Raising a lower bound with batches of operators: 6 electrons in 5 orbitals of the anion [C-]#CCl

The anion C₂Cl⁻ (SMILES [C-]#CCl, with its heavy atoms numbered from the left). Bond lengths in Å: C1–C2 1.21; C2–Cl 1.82. We keep 6 electrons in 5 localized RHF/cc-pVDZ orbitals, and freeze the other 24. Filled in the mean field: 1 = σ(C2–Cl), 2 = p(Cl), 3 = π(C1–C2). Empty: 4 = σ*(C2–Cl), 5 = π*(C1–C2).

Let a_p and b_p remove an up and a down electron from orbital p, and E_pq = a_p†a_q + b_p†b_q. Then H = Σ h_pq E_pq + ½ Σ (pq|rs) (E_pq E_rs − δ_qr E_ps) is defined by these rounded integrals, with h_pq = h_qp and (pq|rs) = (qp|rs) = (rs|pq). Any others are set to zero. That can drop small repulsion integrals. With that and the rounding, this H is only a model of the active space. Energies are in millihartree.
h11 = −2694, h22 = −2085, h33 = −1740, h44 = −1976, h55 = −1299, h14 = −35, h23 = −87, h25 = −20, h35 = 301
(11|11) = 617, (11|22) = 429, (11|33) = 341, (11|44) = 554, (11|55) = 330, (22|22) = 523, (22|33) = 222, (22|44) = 392, (22|55) = 215, (33|33) = 476, (33|44) = 380, (33|55) = 473, (44|44) = 569, (44|55) = 372, (55|55) = 520
(12|12) = 29, (13|13) = 15, (14|14) = 139, (15|15) = 16, (23|23) = 3, (24|24) = 18, (25|25) = 7, (34|34) = 17, (35|35) = 126, (45|45) = 22
(11|14) = 12, (11|23) = 19, (11|25) = 5, (11|35) = −98, (22|14) = −87, (22|23) = 7, (22|25) = 34, (22|35) = −47, (33|14) = 96, (33|23) = −2, (33|25) = −22, (33|35) = −25, (44|14) = 66, (44|23) = 13, (44|25) = 3, (44|35) = −110, (55|14) = 95, (55|23) = −5, (55|25) = −26, (55|35) = 22
(12|13) = 11, (12|15) = −7, (12|24) = −20, (12|34) = 5, (12|45) = −9, (13|15) = −14, (13|24) = −2, (13|34) = 14, (13|45) = −16, (14|23) = 2, (14|25) = −19, (14|35) = −40, (15|34) = −14, (15|45) = 17, (23|35) = −12, (25|35) = −6, (34|45) = −18

E₀ is the lowest energy of this finite-basis H for N↑ = 3 up and N↓ = 3 down electrons. Write u_p = a_p†a_p and d_p = b_p†b_p for the occupations. ⟨H⟩ is linear in the moments, the expectation values of normal-ordered products, which make up the reduced density matrices (RDMs). As H is real, we can take the state to be real, so that a product and its adjoint have the same moment. We also average every state over exchanging up and down, so that ⟨d1⟩ = ⟨u1⟩ and so on. Minimizing ⟨H⟩ over all values of the moments that meet a chosen set of necessary conditions is a semidefinite program, and gives a lower bound (the variational 2-RDM method, or bootstrap).

The N-representability conditions that we impose are:
- Sum rules: ⟨(N↑ − 3)X⟩ = ⟨(N↓ − 3)X⟩ = 0, where X is 1, a_p†a_q or b_p†b_q.
- Box bounds: a product of occupations has a moment between 0 and 1, and any other moment is within ±0.5.
- ⟨A†A⟩ ≥ 0 for each single operator A that is a product of one or two creators or annihilators.
- The square O†O has ⟨O†O⟩ ≥ 0 for every real combination O of the operators in a chosen basis, so that their moment matrix ⟨A†B⟩ is positive semidefinite. It has a block for each way of changing N↑ and N↓, up to exchanging them: a†a (with b†b and 1), a†b, aa, ba, a†a†, a†b†, a and a†. Complete blocks give the P (pair), Q (hole pair) and G (particle–hole) conditions.

This H is small enough to diagonalize, so we do that first. To make a trial state, we take the main kets of the exact lowest state, and optimize and round their amplitudes. This trial state, which we don't normalize, gives an upper bound. In its kets, pq creates the singlet pair a_p†b_q† + a_q†b_p†, and pp creates a_p†b_p†.
ψ = 100|11 22 33⟩ − 15|11 22 55⟩ − 10|22 33 44⟩ − 2|13 22 45⟩ + 2|22 44 55⟩ + |11 22 35⟩ − |11 22 44⟩ − |11 23 55⟩ − |11 33 44⟩ + |14 22 35⟩ + |14 25 33⟩
Its energy is U ≈ −7584.319, and its correlation energy, counted from its first ket, is 36. The orbitals hold 1.98, 2.00, 1.95, 0.02 and 0.05 electrons. By the gap we mean U minus the lower bound, and by a gain or loss a rise or fall of the lower bound. We also solve with complete blocks beforehand, and use that bound and E₀ to judge our progress and decide when to stop.

We start from the 109 operators that come nearest to annihilating ψ, and add 6 by a quick search that, after each solve, takes the candidate with the highest estimated gain per operator. That gives this basis:
Block a†a: all but the constant, u1, u2, u3, a4†a2, a4†a3, a5†a1, a5†a2, a5†a3, d1, d2, d3, b4†b1, b4†b2, b4†b3, b5†b1 and b5†b3
Block a†b: all but a4†b1, a4†b2, a4†b3, a5†b1, a5†b2 and a5†b3
Block aa: all but a2a1, a3a1 and a3a2
Block ba: all but b2a1, b1a2, b2a2, b3a2, b1a3 and b2a3
Block a†a†: all but a4†a5†
Block a†b†: all but a4†b5†, a5†b4† and a5†b5†
Block a: a4, a5
Block a†: a1†, a2†, a3†
The bound is then −7611.80.

For a large molecule, one solve for each operator is too slow, so here we add batches of up to 5. A candidate is an operator or small group that would give its block a negative eigenvalue at the minimizer, and its square is that of the lowest eigenvector. In each round we shortlist up to 80 candidates, by cheap estimates that use ψ. Choices are made before rounding, and ties or very near ties are broken arbitrarily. Gains, losses and computed bounds follow from the rounded gaps, so a very small gain or loss shows as zero. Moments, matrix entries, weights and other diagnostics are each rounded from unrounded values, so they can disagree in the last digits, or show as zero when small. Numbers are computed in floating point unless they are called proved. Proved bounds are rounded outwards, and the windows between them come from the printed numbers, as do percentages. By the minimizer we mean the optimal moments, taken near their analytic centre if they aren't unique.

If a square averages to −v at the minimizer, forcing it up to zero should raise the bound by about kv²/2, where k is its stiffness. A new operator often gains more than that, since it allows other squares too. One extra solve gives the stiffness of every square: 1/k = gᵀ(∇²Φ)⁻¹g, where g is the gradient of that average with respect to the independent moments, and Φ = −μ Σ log det is the interior-point solver's barrier, summed over the blocks and scalar inequalities, at the central path's point with μ = gap/200.

Candidates can overlap, if they push the minimizer the same way. With C_ij = g_iᵀ(∇²Φ)⁻¹g_j, the overlap of two is C_ij/√(C_ii C_jj), and a batch's joint estimate is the maximum of w·v − wᵀCw/2 over weights w ≥ 0. We fill batches in several ways: by violation per operator, by estimate per operator, by whatever adds most to the joint estimate per operator, and by estimate within each of the two most promising blocks, if that gives a full batch that is new. We then solve again for each batch and keep the best. The gains of single candidates and pairs are shown only for comparison, and the pairs are mostly those with the lowest and highest overlaps.

The dual solution is a certificate: it writes ⟨H⟩ as the bound plus nonnegative terms, such as weighted squares. A term's slack is its value in ψ, so the slacks add up to the gap and show where the bound, or ψ, falls short. In a tight certificate, an operator's square can therefore have a large weight only if the operator nearly annihilates ψ. A certificate's split into squares isn't unique, so squares that we quote in different places can come from different splits.

Round 1. The gap is 27.48.
Slack in each block or other part of the certificate, leaving out any that rounds to zero: a†a 13.4, a†b 2.4, ba 7.7, a†a† 0.6, a†b† 3.4.
The off-diagonal moments that lower the minimizer's energy most, relative to ψ, are ⟨a1†b3†b5a4⟩ = 0.12 (0.03 in ψ; coefficient −160 in ⟨H⟩, counting every term with this moment), ⟨a3†b3†b5a5⟩ = −0.20 (−0.15 in ψ; coefficient 252 in ⟨H⟩) and ⟨a1†a3†a5a4⟩ = 0.11 (0.01 in ψ; coefficient −104 in ⟨H⟩).
The candidates in any of the batches:
add | lowest eigenvector of the enlarged matrix | eigenvalue −v | eigenvector's square in ψ | k | kv²/2 | gain
a4†a3 | 0.7 a1†a5 − 0.6 b1†b5 + 0.2 a4†a3 + 0.1 a1†a3 + … | −0.021 | 0.018 | 4900 | 1.1 | 1.29
a5†a3 | 0.6 b3†b5 − 0.5 b1†b4 − 0.4 b2†b5 + 0.3 a5†a3 + … | −0.061 | 0.027 | 3500 | 6.5 | 12.26
d1 | 0.6 a3†a5 + 0.5 a1†a4 − 0.4 a2†a5 − 0.04 d1 + … | −0.0017 | 0.028 | 56000 | 0.08 | 0.26
b4†b1 | 0.6 a3†a5 + 0.6 b3†b5 + 0.3 b2†b5 − 0.2 b4†b1 + … | −0.019 | 0.049 | 16000 | 2.9 | 2.95
b4†b3 | 0.7 b1†b5 − 0.6 a1†a5 + 0.2 b4†b3 + 0.1 b1†b3 + … | −0.021 | 0.018 | 4900 | 1.1 | 1.29
b5†b3 | 0.6 a3†a5 − 0.5 a2†a5 − 0.4 b1†b4 + 0.3 b5†b3 + … | −0.063 | 0.032 | 2500 | 5.0 | 8.98
a5†b3 | 0.6 a2†b5 − 0.6 a3†b5 + 0.5 a1†b4 + 0.2 a5†b3 + … | −0.039 | 0.022 | 3000 | 2.3 | 3.00
b2a1 | 0.8 b5a4 + 0.5 b4a5 − 0.2 b3a1 − 0.03 b2a1 + … | −0.00060 | 0.017 | 1400 | <0.01 | 0.00
b2a2 | 0.8 b5a5 + 0.5 b4a4 + 0.2 b3a3 + 0.07 b2a2 + … | −0.0053 | 0.0078 | 21000 | 0.29 | 0.92
b3a2 | b5a5 + 0.2 b3a3 + 0.1 b4a4 − 0.1 b3a2 + … | −0.014 | 0.016 | 7200 | 0.71 | 1.64
b1a3 | 0.7 b5a4 + 0.7 b4a5 − 0.2 b3a1 − 0.2 b1a3 + … | −0.022 | 0.027 | 21000 | 5.1 | 2.92
b2a3 | b5a5 + 0.2 b3a3 + 0.1 b4a4 − 0.1 b2a3 + … | −0.014 | 0.016 | 7200 | 0.71 | 1.64
a5†b5† | 0.6 a3†b3† − 0.4 a2†b3† − 0.4 a3†b2† + 0.3 a5†b5† + … | −0.059 | 0.023 | 1400 | 2.4 | 4.49
Some pairs of them:
one | other | overlap | gain from both
a4†a3 | b4†b3 | 1.00 | 2.10
a5†b3 | b2a2 | −0.27 | 4.09
b2a2 | b3a2 | −0.20 | 2.64
b3a2 | b2a3 | 1.00 | 1.78
The batches:
filled by | candidates | sum of estimates | joint estimate | gain
most violated | b5†b3; a5†a3; a5†b5†; a5†b3; b1a3 | 21.3 | 10 | 20.32
highest estimates | a5†a3; b1a3; b5†b3; b4†b1; a5†b5† | 21.9 | 10 | 20.85
best joint estimate | a5†a3; b1a3; d1; b2a2; a4†a3 | 13.07 | 12 | 15.26
block a†a only | a5†a3; b5†b3; b4†b1; a4†a3; b4†b3 | 16.6 | 7.3 | 18.26
block ba only | b1a3; b3a2; b2a3; b2a2; b2a1 | 6.81 | 6.0 | 5.64
We keep a5†a3, b4†b1, b5†b3, b1a3 and a5†b5†. To see why a1†a4 and b4†b1 go together, note that a1†a4|22 33 44⟩ = b4†b1|11 22 33⟩. These kets have amplitudes −10 and 100 in ψ, so they cancel in a1†a4 + 0.1 b4†b1. Its square averages to 0.0012 in ψ, against 0.011 for a1†a4 alone.

Round 2. The gap is 6.63.
Terms with most slack, taking at most one from each block: the square of b5a4 + b4a5 − 0.13 b4a3 − 0.13 b3a4 + … with weight 110 has 1.4; the square of b1†b4 + 0.98 a1†a4 − 0.46 b3†b5 − 0.46 u5 + … with weight 256 has 0.9; the square of a5†b4 − 0.86 a2†b1 − 0.38 a3†b1 + 0.29 a3†b4 + … with weight 87 has 0.9.
The candidates in any of the batches:
add | eigenvector | −v | in ψ | k | kv²/2 | gain
u1 | 0.6 b1†b4 + 0.5 a1†a4 + 0.4 a3†a5 − 0.06 u1 + … | −0.0036 | 0.0048 | 46000 | 0.30 | 0.44
u2 | 0.6 b1†b4 + 0.5 a1†a4 + 0.4 a3†a5 − 0.06 u2 + … | −0.0034 | 0.0048 | 52000 | 0.30 | 0.45
a4†a3 | 0.8 b1†b5 − 0.4 a1†a3 − 0.2 a1†a5 − 0.1 a4†a3 + … | −0.0091 | 0.010 | 19000 | 0.79 | 0.80
a5†a2 | 0.6 a1†a4 + 0.6 b1†b4 + 0.3 a3†a5 − 0.05 a5†a2 + … | −0.0013 | 0.0021 | 240000 | 0.20 | 0.19
d1 | 0.6 b1†b4 + 0.5 a1†a4 + 0.4 a3†a5 − 0.06 d1 + … | −0.0036 | 0.0048 | 47000 | 0.30 | 0.45
b4†b3 | 0.8 a1†a5 − 0.4 b1†b3 − 0.2 b1†b5 − 0.1 b4†b3 + … | −0.0091 | 0.010 | 19000 | 0.79 | 0.80
a4†b1 | 0.6 a1†b4 − 0.4 a3†b5 − 0.4 a1†b1 − 0.1 a4†b1 + … | −0.0066 | 0.0087 | 510 | 0.01 | 0.41
a4†b1, a5†b3 | 0.7 a1†b4 − 0.7 a3†b5 + 0.2 a5†b3 − 0.1 a4†b1 + … | −0.030 | 0.0065 | 580 | 0.26 | 2.57
a4†b2 | 0.7 a2†b4 + 0.5 a5†b4 − 0.3 a1†b3 − 0.03 a4†b2 + … | −0.00055 | 0.0048 | 74000 | 0.01 | 0.05
a4†b3 | 0.6 a2†b4 − 0.5 a1†b3 + 0.5 a5†b4 − 0.02 a4†b3 + … | −0.00023 | 0.0063 | 62000 | <0.01 | 0.01
a5†b1 | 0.7 a2†b1 − 0.6 a5†b4 + 0.3 a2†b4 + 0.04 a5†b1 + … | −0.0017 | 0.0044 | 88000 | 0.13 | 0.21
a5†b3 | 0.7 a1†b4 − 0.6 a3†b5 − 0.3 a4†b4 + 0.2 a5†b3 + … | −0.012 | 0.010 | 11000 | 0.79 | 0.93
b2a2 | b4a4 + 0.1 b1a1 − 0.1 b4a1 + 0.03 b2a2 + … | −0.0011 | 0.00079 | 180000 | 0.11 | 0.19
a4†b5† | 0.8 a3†b1† − 0.5 a1†b5† − 0.3 a4†b2† − 0.1 a4†b5† + … | −0.0095 | 0.010 | 2600 | 0.12 | 1.04
a5†b4† | 0.8 a1†b3† − 0.5 a5†b1† − 0.3 a2†b4† − 0.1 a5†b4† + … | −0.0095 | 0.010 | 2600 | 0.12 | 1.04
Some pairs of them:
one | other | overlap | gain from both
u2 | a4†a3 | 0.21 | 1.10
a4†a3 | b4†b3 | 1.00 | 0.94
a4†b1, a5†b3 | a5†b4† | −0.82 | 2.89
a4†b5† | a5†b4† | 1.00 | 1.53
The batches:
filled by | candidates | sum of estimates | joint estimate | gain
most violated | a4†b1, a5†b3; a4†b5†; a5†b4†; a4†a3 | 1.29 | 2.0 | 3.18
highest estimates | a4†a3; b4†b3; a5†b3; u2; d1 | 2.97 | 1.2 | 2.08
best joint estimate | a4†a3; a5†b3; a5†a2; d1; b2a2 | 2.19 | 1.4 | 2.28
block a†a only | a4†a3; b4†b3; u2; d1; u1 | 2.48 | 0.94 | 1.39
block a†b only | a5†b3; a5†b1; a4†b2; a4†b1; a4†b3 | 0.94 | 0.75 | 2.82
We keep a4†a3, a4†b1, a5†b3, a4†b5† and a5†b4†. Note that b1†b5|13 22 45⟩ = −a4†a3|11 22 33⟩. These kets have amplitudes −2 and 100 in ψ, so they cancel in b1†b5 − 0.02 a4†a3. Its square averages to 0.00056 in ψ, against 0.0010 for b1†b5 alone.

Round 3. The gap is 3.45.
Slack by part: a†a 1.47, a†b 0.26, ba 0.32, a†a† 0.50, a†b† 0.90.
The candidates in any of the batches:
add | eigenvector | −v | in ψ | k | kv²/2 | gain
1 | 0.7 b1†b4 + 0.6 a1†a4 + 0.4 a3†a5 − 0.04 + … | −0.0013 | 0.0017 | 120000 | 0.10 | 0.21
u1 | 0.7 b1†b4 + 0.6 a1†a4 + 0.4 a3†a5 − 0.04 u1 + … | −0.0014 | 0.0017 | 110000 | 0.11 | 0.22
u1, d3 | 0.4 b1†b4 − 0.4 u1 + 0.4 d3 + 0.4 a1†a4 + … | −0.0025 | 0.0010 | 150000 | 0.47 | 0.93
u2 | 0.7 b1†b4 + 0.6 a1†a4 + 0.4 a3†a5 − 0.04 u2 + … | −0.0013 | 0.0017 | 120000 | 0.10 | 0.22
u3, d1 | 0.4 d1 − 0.4 b1†b4 − 0.4 u3 − 0.4 a1†a4 + … | −0.0025 | 0.0010 | 150000 | 0.47 | 0.94
a5†a2 | 0.6 a1†a4 + 0.6 b1†b4 + 0.3 a3†a5 − 0.03 a5†a2 + … | −0.00057 | 0.00064 | 770000 | 0.13 | 0.12
d1 | 0.7 b1†b4 + 0.6 a1†a4 + 0.4 a3†a5 − 0.04 d1 + … | −0.0014 | 0.0017 | 110000 | 0.11 | 0.22
d2 | 0.7 b1†b4 + 0.6 a1†a4 + 0.4 a3†a5 − 0.04 d2 + … | −0.0013 | 0.0017 | 120000 | 0.10 | 0.22
b3a2 | 0.9 b5a5 + 0.4 b4a4 + 0.2 b3a5 − 0.018 b3a2 + … | −0.00031 | 0.00042 | 1000000 | 0.05 | 0.07
a4†a5† | 0.9 a1†a2† + 0.3 a2†a4† + 0.2 a1†a3† − 0.023 a4†a5† + … | −0.00046 | 0.00016 | 750000 | 0.08 | 0.19
Some pairs of them:
one | other | overlap | gain from both
u1 | d1 | 1.00 | 0.24
u2 | d1 | 1.00 | 0.32
u2 | d2 | 1.00 | 0.24
a5†a2 | b3a2 | −0.14 | 0.21
The batches:
filled by | candidates | sum of estimates | joint estimate | gain
most violated | d1; u1; d2; u2; 1 | 0.52 | 0.11 | 1.06
highest estimates | u1, d3; u3, d1; a5†a2 | 1.07 | 0.57 | 1.15
best joint estimate | u1, d3; a5†a2; a4†a5†; b3a2 | 0.73 | 0.68 | 1.34
We keep u1, a5†a2, d3, b3a2 and a4†a5†. Note that d3|11 22 33⟩ = u1|11 22 33⟩. So this ket of ψ is annihilated by d3 − u1. Its square averages to 0.032 in ψ, against 1.0 for d3 alone. The new certificate has u1 in the square of u1 − 0.97 d3 − 0.78 b1†b4 − 0.66 d5 + …, with weight 140.

With 15 operators added, the bound is −7586.432 and the gap is 2.113. We stop here, because little is left to gain in this way.

To judge what completing one block would gain, we can add up kv²/2 over the negative eigenvectors that it would have at the last minimizer:
block | lowest eigenvalue | Σ kv²/2 | gain
a†a | −0.0010 | 0.047 | 0.155
a†b | −0.00025 | 0.017 | 0.043
aa | 0.0005 | 0 | 0.000
ba | −0.00051 | 0.084 | 0.074
Completing every block, which gives all of P, Q and G, would leave a gap of 1.858. Adding the T1 and T2 conditions as well, ⟨O†O + OO†⟩ ≥ 0 for every cubic O, would leave 0.466.

Call an orbital full if it holds over 1.5 electrons in ψ, empty if under 0.5, and otherwise half-full. This is what the bound loses when a whole class of operators is taken out of the basis, leaving aside the constant and any linear operators:
takes electrons from | puts them into | operators | loss
full | full | 23 | 2.56
empty | full | 18 | 31.3
full | empty | 9 | 30.9
empty | empty | 12 | 2.11
empty, full | – | 18 | 0.110
empty, empty | – | 5 | 1.11
full, full | – | 5 | 1.11
– | full, full | 12 | 22.02
– | empty, full | 18 | 1.44
– | empty, empty | 5 | 19.15

The sum-of-squares certificate for the conditions that we chose, rounded to rational numbers and verified in exact arithmetic, proves E₀ ≥ −7586.432. These are some of its main squares:
weight | operator | slack
375 | b3†b5 − 0.25 u1 + 0.23 d3 + 0.23 a3†a5 + … | 0.12
357 | a1†a4 + 0.89 b1†b4 − 0.28 a3†a5 − 0.23 u1 + … | 0.19
300 | a1†b4 − 0.25 a4†b4 − 0.14 a3†b5 − 0.13 a2†b2 + … | 0.03
224 | a1†b1† + 0.2 a3†b3† + 0.1 a4†b4† + 0.04 a5†b5† + … | 0.03
126 | a3†a5 − 0.71 u1 + 0.7 d3 + 0.62 d5 + … | 0.07
88 | b5a5 + 0.62 b4a4 + 0.16 b3a3 + 0.08 b1a4 + … | 0.04
Since b3†b5 puts an electron into the nearly full π(C1–C2), it nearly annihilates ψ, and its square averages to only 0.023 there.

With the trial state, we have proved −7586.432 ≤ E₀ ≤ −7584.318, a window of 2.114, or 5.9% of ψ's correlation energy. Our earlier diagonalization gave E₀ ≈ −7584.777, so the lower bound is off by 1.655 and the upper by 0.459.